Conditions for an energy difference from 2-RDM bounds: two C–C σ bonds and one C–O π bond of the molecule CC(C)C=O with its C1–C2–C4–O dihedral at 60°

The molecule C₄H₈O (SMILES CC(C)C=O, with its heavy atoms numbered from the left), turned about its C2–C4 bond so that the dihedral C1–C2–C4–O is 60° (from 120°). Bond lengths in Å: C1–C2 1.53; C2–C4 1.50; C4–O 1.20. We keep 6 electrons in 6 localized RHF/6-31G* orbitals, and freeze the other 34. Filled in the mean field: 1 = σ(C2–C4), 2 = σ(C1–C2), 3 = π(C4–O). Empty: 4 = π*(C4–O), 5 = σ*(C1–C2), 6 = σ*(C2–C4).

H = Σ h_pq E_pq + ½ Σ (pq|rs)(E_pq E_rs − δ_qr E_ps), where E_pq = a_p†a_q + b_p†b_q, and a and b annihilate up and down electrons. Our bounds are for this finite model, defined by these rounded integrals, with h_pq = h_qp, (pq|rs) = (qp|rs) = (rs|pq) and all others zero. Repulsion integrals under 10 were replaced by their mean field. All energies are in millihartree.
h11 = −2993, h22 = −2645, h33 = −2254, h44 = −2039, h55 = −1712, h66 = −2008, h12 = −147, h15 = 51, h16 = −1, h23 = 36, h24 = 1, h25 = 210, h26 = −80, h34 = −137, h35 = 12, h45 = −64, h56 = 41
(11|11) = 727, (11|22) = 406, (11|33) = 353, (11|44) = 449, (11|55) = 409, (11|66) = 643, (22|22) = 691, (22|33) = 222, (22|44) = 254, (22|55) = 626, (22|66) = 417, (33|33) = 593, (33|44) = 527, (33|55) = 216, (33|66) = 358, (44|44) = 564, (44|55) = 249, (44|66) = 444, (55|55) = 620, (55|66) = 424, (66|66) = 626
(12|12) = 16, (13|13) = 10, (14|14) = 28, (15|15) = 17, (16|16) = 150, (25|25) = 150, (26|26) = 18, (34|34) = 152, (46|46) = 25, (56|56) = 22
(11|12) = 16, (11|16) = −14, (11|23) = −12, (11|25) = −94, (11|26) = 28, (11|34) = 93, (11|56) = −13, (22|12) = 20, (22|15) = −26, (22|16) = 86, (22|23) = 15, (22|24) = 40, (22|34) = 32, (22|56) = −11, (33|16) = −72, (33|24) = −20, (33|25) = −18, (33|26) = 13, (33|34) = −97, (33|35) = −12, (44|16) = −102, (44|23) = −11, (44|24) = −24, (44|25) = −30, (44|26) = 17, (44|56) = −10, (55|12) = 13, (55|15) = −19, (55|16) = 95, (55|23) = 12, (55|24) = 35, (55|34) = 32, (66|12) = 11, (66|25) = −103, (66|26) = 19, (66|34) = 79, (66|45) = −14
(12|15) = −14, (12|26) = 13, (12|56) = −15, (13|14) = 16, (13|46) = −14, (14|36) = −13, (14|46) = −25, (15|26) = −13, (15|56) = 17, (16|24) = 19, (16|25) = −41, (16|34) = −31, (25|45) = 16, (26|56) = −18, (36|46) = 12

Let Δ be the energy of the lowest doublet with 7 electrons less that of the lowest singlet with 6, which is the energy of attaching an electron within these orbitals. The difference of two lower bounds only estimates Δ. A rigorous window takes each lower bound against the other state's upper bound, so its width is the sum of the two gaps. Which conditions narrow it? The variational 2-RDM (two-electron reduced density matrix) lower bound, or bootstrap, is a semidefinite program. Its unknowns are the one- and two-body moments (expectation values), and it minimizes ⟨H⟩ under conditions that the true state meets. The moments that it finds, the minimizer, need not be those of any state. They can be taken real, and averaged over spin rotations. For an open shell, averaging over rotations makes the program smaller but the bound weaker. We start with the sum rules ⟨N⟩ = 6, ⟨E_pq N⟩ = 6⟨E_pq⟩ and ⟨S²⟩ = 0 for the singlet, or ⟨N⟩ = 7, ⟨E_pq N⟩ = 7⟨E_pq⟩ and ⟨S²⟩ = ¾ for the doublet, and with ⟨O†O⟩ ≥ 0 for every O that removes two electrons (the P condition), adds two (Q) or moves one (G). At each step we try further conditions, going on to larger ones, up to a limit, if none gains much. We shortlist them by their results, and from that list keep for both states the cheapest that narrows the window at least three quarters as much as the best. Where a cost differs between the states we give the larger.

For orbital 1, say, α1 = a1†a1, β1 = b1†b1, α1′ = 1 − α1, n1 = E11, m1 = 2 − n1, q1 = n1 − 1, S1 is its spin, and z1, s1 and d1 project on zero, single and double occupation. Numbers are computed in floating point unless they are called proved. Proved bounds are rounded outwards. Unproved energies and gains can be off by 1 in their last digit, as we round them so that they add up. Working uses the printed numbers, an expectation value given without working uses the unrounded moments, and a 0 may be a small number rounded.

The upper bounds come from trial states. Their main configurations are given as the number of electrons in each orbital, with their weights rounded down.
With 6 electrons, the lowest singlet eigenvector is at −9956.975, with 222000 95.2%, 220200 2.9%, 202020 0.66%, 022002 0.54%, 221100 0.19%, 121101 0.12%.
With 7 electrons, the lowest doublet eigenvector is at −9716.331, with 222100 94.3%, 222010 2.5%, 122101 1.3%, 202120 0.63%, 022102 0.45%, 212110 0.22%.
They put Δ at 240.644.

Step 1. P, Q and G leave gaps of 4.123 and 4.771. So the difference of the two lower bounds has an error of −0.648, and the window on Δ has width 8.894.

We look at the singlet. We show a few of the moments, rounded, in units of 10⁻⁴. We mostly pick ones that differ a lot from the trial state's, or that a test below depends on.
moment | meaning | trial state | minimizer
d5 | σ*(C1–C2) doubly occupied | 70 | 76
m2m3 | holes in σ(C1–C2) times holes in π(C4–O) | 10 | 158
m3n5 | holes in π(C4–O) times electrons in σ*(C1–C2) | 13 | 179
n4n5 | electrons in π*(C4–O) times electrons in σ*(C1–C2) | 12 | 177
S1·S5 | spin correlation of σ(C2–C4) and σ*(C1–C2) | 3 | 9
E61² | a pair from σ(C2–C4) to σ*(C2–C4) | −1499 | −1632
E61E42 | electrons from σ(C2–C4) to σ*(C2–C4) and from σ(C1–C2) to π*(C4–O) | −360 | −739
Against the trial state, the minimizer changes the terms of H that move no electrons by +5.06. Among the others, it saves most on moving a pair from σ(C2–C4) to σ*(C2–C4) (−1.99), then two electrons from σ(C2–C4) and σ(C1–C2) to π*(C4–O) and σ*(C2–C4) (−1.44), then two electrons from σ(C2–C4) and π(C4–O) to π*(C4–O) and σ*(C2–C4) (−1.15).
With K = n4 + n5 + n6 electrons excited, ⟨K(K − 1)⟩/⟨K⟩ would be 1 for double excitations alone. It is 1.02 in the trial state and 1.69 in the minimizer, whose excitations come in larger bunches.

To find the numbered tests, we scan thousands of simple inequalities at the minimizer, and pick a few that it breaks, favouring short ones with a large estimated gain.

(1) The spin of σ(C2–C4) can couple to σ*(C1–C2) only while that holds one electron, and S1·S5 is −¾ in a singlet and ¼ in a triplet. So S1·S5 ≤ ¼ s5.
⟨¼ s5 − S1·S5⟩ = ¼(11) − 9 = −6.25, which is impossible. The trial state gives 0.6.

We look at the doublet.
moment | meaning | trial state | minimizer
d6 | σ*(C2–C4) doubly occupied | 48 | 75
n5 | electrons in σ*(C1–C2) | 428 | 499
S1·S4 | spin correlation of σ(C2–C4) and π*(C4–O) | 29 | 51
S4·S6 | spin correlation of π*(C4–O) and σ*(C2–C4) | −42 | −72
E61 | an electron from σ(C2–C4) to σ*(C2–C4) | 1418 | 1402
Against the trial state, the minimizer changes the terms of H that move no electrons by +7.09. Among the others, it saves most on moving an electron from σ(C2–C4) to σ*(C2–C4) (−3.22), then an electron from π*(C4–O) to σ*(C1–C2) (−2.00), then a pair from σ(C2–C4) to σ*(C2–C4) (−1.04).

(2) The spin of σ*(C2–C4) can't pair fully with σ(C2–C4) and π*(C4–O) at once. They have spin j ≤ 1, and its product with a spin ½ is at least −(j + 1)/2. So S6·(S1 + S4) ≥ −s6.
⟨s6 + S1·S6 + S4·S6⟩ = 144 + (−104) + (−72) = −32, which is impossible. The trial state gives 24.

(3) W = 3 S1·S6 − 5 S1·S4 vanishes unless σ(C2–C4) has an unpaired electron. If only orbital 6 has one too, W ≥ −9/4, and if only 4 has, W ≥ −5/4. If both have, W is −½ in the quartet and −3 or 4 in the doublets. So W ≥ −3 s1.
⟨3 s1 + 3 S1·S6 − 5 S1·S4⟩ = 3(154) + 3(−104) − 5(51) = −105, which is impossible. The trial state gives 30.

Erdahl's T1 condition is ⟨O†O + OO†⟩ ≥ 0 for any sum O of products of three annihilators. The three-body terms cancel. T2 is like T1, but for products of a creator followed by two annihilators. Braces limit O to some orbitals. Three sets in braces give the orbitals for each of O's three factors. Doublet or quartet limits O to that spin. We can ask that a few orbitals have a positive reduced density matrix, with only the electron numbers and spins that the other orbitals can complete. Its higher moments are new unknowns, shared with any other condition on those orbitals.
A condition's cost is its number of Lagrange multipliers: one for an equation or inequality, and r(r + 1)/2 for each spin block with r rows, which makes 2034 for P, Q and G. Its gain is the rise in the bound when we add it and solve again.
To search for good orbitals for a type of condition, we estimate the gains of many choices for one state, solve with up to three of the most promising, and list the best for that state. Other candidates may just take the orbitals of a numbered test. In all we solve with 19 conditions, and list 9.
condition | cost | singlet's gain | doublet's gain | error | width
density matrix of {1,5} | 15 | 0.041 | 0.000 | −0.689 | 8.853
T2 on {1,5} | 39 | 0.027 | 0.000 | −0.675 | 8.867
quartet T1 on {1,2,4,5,6} | 55 | 0.234 | 0.189 | −0.693 | 8.471
(2) for every choice of orbitals | 60 | 0.019 | 0.119 | −0.548 | 8.756
quartet T2 on {1,2}†{1,5,6}{2,5,6} | 78 | 0.384 | 0.252 | −0.780 | 8.258
density matrix of {1,4,6} | 105 | 0.941 | 1.017 | −0.572 | 6.936
(3) for every choice of orbitals | 120 | 0.044 | 0.093 | −0.599 | 8.757
T1 on {1,2,4,6} | 220 | 0.601 | 0.694 | −0.555 | 7.599
quartet T2 on {1,2,4,6} | 300 | 0.616 | 0.675 | −0.589 | 7.603
We keep the density matrix of {1,4,6}, and the gaps become 3.182 and 3.754.

Step 2. The doublet has the larger gap.
moment | meaning | trial state | minimizer
n5 | electrons in σ*(C1–C2) | 428 | 502
z3 | π(C4–O) empty | 3 | 11
n5n6 | electrons in σ*(C1–C2) times electrons in σ*(C2–C4) | 21 | 100
S1·S3 | spin correlation of σ(C2–C4) and π(C4–O) | −4 | −7
E54 | an electron from π*(C4–O) to σ*(C1–C2) | 1543 | 1707

The negative eigenvalues of the whole T1 matrix, over spin orbitals, add up to −500 in those units, with most weight on products of the orbitals 245 (12%), 125 (12%), 146 (6%) and 256 (6%). Those of T2 add up to −2439, led by 6†25 (4%), 2†24 (4%), 6†16 (3%) and 4†25 (3%).

(4) This tests the amplitude for moving an electron from σ(C2–C4) to σ*(C2–C4) with the T2 operators u = b3†a1a3 and v = b3†a3a6, writing (u,v) for ⟨u†v + vu†⟩.
(u,u) = ⟨α1α3β3′ + α1′α3′β3⟩ = ⟨β3′ + α1′α3′ − α1′β3′ − α3′β3′⟩ = 14 + 6 − 10 − 11 = −1, which is already impossible
(v,v) = ⟨α3β3′α6 + α3′β3α6′⟩ = ⟨α3′ − α3′β3′ − α3′α6 + β3′α6⟩ = 14 − 11 − 9 + 11 = 5
(u,v) = ⟨a6†a1α3′ − a6†a1β3′⟩ = 0 − 2 = −2
For O = 3u + v, (O,O) = 9(−1) + 5 + 6(−2) = −16, which is impossible. The trial state gives 31. Mixing in 16/47 ≈ 34% of the trial state would repair it, so alone it can close at most that much of the gap.

T2′ extends T2 by letting each of its two squares add its own single annihilators, on any of the same orbitals, to O.
We solve with 25 conditions, and list 11.
condition | cost | singlet's gain | doublet's gain | error | width
(4) alone | 1 | 0.000 | 0.019 | −0.553 | 6.917
T2 on {1,3} | 39 | 0.000 | 0.006 | −0.566 | 6.930
density matrix of {1,3,6} | 105 | 0.133 | 0.043 | −0.662 | 6.760
quartet T2 on {1,3,4,6} | 300 | 0.958 | 0.273 | −1.257 | 5.705
quartet T2 on {1,2,4,5}†{1,5,6}{2,5,6} | 300 | 0.628 | 0.420 | −0.780 | 5.888
quartet T2 on {1,2,5,6} | 300 | 0.587 | 0.359 | −0.800 | 5.990
T2′ on {1,2}†{1,2}{5,6} | 336 | 0.250 | 0.191 | −0.631 | 6.495
T2 on {2,4,5} | 423 | 0.182 | 0.184 | −0.570 | 6.570
T2′ on {2,4,5} | 606 | 0.190 | 0.226 | −0.536 | 6.520
T2 on {1,2,5}†{1,2}{1,2,5,6} | 786 | 0.454 | 0.454 | −0.572 | 6.028
T1 on {1,2,4,5,6} | 875 | 1.417 | 1.472 | −0.517 | 4.047
We keep T1 on {1,2,4,5,6}, and the gaps become 1.765 and 2.282.

Step 3. The doublet has the larger gap.
moment | meaning | trial state | minimizer
n5 | electrons in σ*(C1–C2) | 428 | 484
q4 | excess electrons in π*(C4–O) | −238 | −275
n5n6 | electrons in σ*(C1–C2) times electrons in σ*(C2–C4) | 21 | 68
E54 | an electron from π*(C4–O) to σ*(C1–C2) | 1543 | 1651
E43² | a pair from π(C4–O) to π*(C4–O) | −54 | −127

We solve with 17 conditions, and list 7.
condition | cost | singlet's gain | doublet's gain | error | width
quartet T1 | 210 | 0.019 | 0.016 | −0.520 | 4.012
quartet T2 on {1,3,4,6} | 300 | 0.756 | 0.184 | −1.089 | 3.107
T2′ on {1,3,4,6}†{4,6}{4,6} | 310 | 0.035 | 0.240 | −0.312 | 3.772
T2 on {3,4,6} | 423 | 0.019 | 0.032 | −0.504 | 3.996
density matrix of {1,3,4,6} | 860 | 1.063 | 0.864 | −0.716 | 2.120
T1 on {1,2,3,4,6} | 875 | 0.959 | 0.430 | −1.046 | 2.658
quartet T2 on {1,2,3,4}†{1,3,4,5,6}{2,3,4,5,6} | 1830 | 1.058 | 0.354 | −1.221 | 2.635
We keep the density matrix of {1,3,4,6}, and the gaps become 0.702 and 1.418. The window is narrower, but the two errors cancel less well than before.

Step 4. The doublet has the larger gap.
moment | meaning | trial state | minimizer
m3 | holes in π(C4–O) | 17 | 32
n5 | electrons in σ*(C1–C2) | 428 | 462
m3n5 | holes in π(C4–O) times electrons in σ*(C1–C2) | 7 | 39
E54 | an electron from π*(C4–O) to σ*(C1–C2) | 1543 | 1621
E43² | a pair from π(C4–O) to π*(C4–O) | −54 | −90

We solve with 15 conditions, and list 8.
condition | cost | singlet's gain | doublet's gain | error | width
quartet T1 | 210 | 0.018 | 0.009 | −0.725 | 2.093
quartet T2 on {1,2,3,5} | 300 | 0.008 | 0.000 | −0.724 | 2.112
T2 on {2,3,5} | 423 | 0.008 | 0.001 | −0.723 | 2.111
T1 on {1,2,3,4,5} | 875 | 0.060 | 0.069 | −0.707 | 1.991
quartet T2 on {1,2,4,5,6} | 1275 | 0.094 | 0.152 | −0.658 | 1.874
density matrices of {2,3,4,5} and {2,4,5,6} | 1720 | 0.398 | 0.601 | −0.513 | 1.121
all of T1 | 2695 | 0.209 | 0.440 | −0.485 | 1.471
quartet T2 | 4095 | 0.275 | 0.306 | −0.685 | 1.539
We keep the density matrices of {2,3,4,5} and {2,4,5,6}, and the gaps become 0.304 and 0.817.

Step 5. The doublet has the larger gap.
moment | meaning | trial state | minimizer
m3 | holes in π(C4–O) | 17 | 24
n5 | electrons in σ*(C1–C2) | 428 | 447
s4 | π*(C4–O) singly occupied | 9729 | 9715
n5n6 | electrons in σ*(C1–C2) times electrons in σ*(C2–C4) | 21 | 36
E54 | an electron from π*(C4–O) to σ*(C1–C2) | 1543 | 1580

We solve with 12 conditions, and list 7.
condition | cost | singlet's gain | doublet's gain | error | width
quartet T1 | 210 | 0.010 | 0.006 | −0.517 | 1.105
T2 on {1,2,3} | 423 | 0.000 | 0.000 | −0.513 | 1.121
T1 on {1,2,3,4,6} | 875 | 0.005 | 0.025 | −0.493 | 1.091
quartet T2 on {1,2,3,4,5}†{1,4,5,6}{2,4,5,6} | 1275 | 0.025 | 0.012 | −0.526 | 1.084
all of T1 | 2695 | 0.063 | 0.247 | −0.329 | 0.811
T2 on {1,2,4,5,6} | 9150 | 0.056 | 0.148 | −0.421 | 0.917
T2′ on {1,2,4,5,6} | 10455 | 0.121 | 0.369 | −0.265 | 0.631
We keep T2′ on {1,2,4,5,6}, and the gaps become 0.183 and 0.448.

For comparison, P, Q and G would leave 0.561 and 1.208 with all of T1 at a cost of 2695, or 0.035 and 0.093 with all of T2′ at a cost of 30201.

For the member of the multiplet with Sz = S, which S₊ annihilates, instead of the average over rotations, P, Q and G alone would cost 5772 and leave an energy gap of 1.879 for the doublet.

For the conditions that we kept, the Lagrange multipliers write H as a constant plus terms with nonnegative expectation values (a sum-of-squares certificate, too long to print). Rounding them and the trial states, checking in exact arithmetic and rounding the result outwards proves −9957.159 ≤ E(singlet) ≤ −9956.975 and −9716.780 ≤ E(doublet) ≤ −9716.331.
So 240.195 ≤ Δ ≤ 240.828.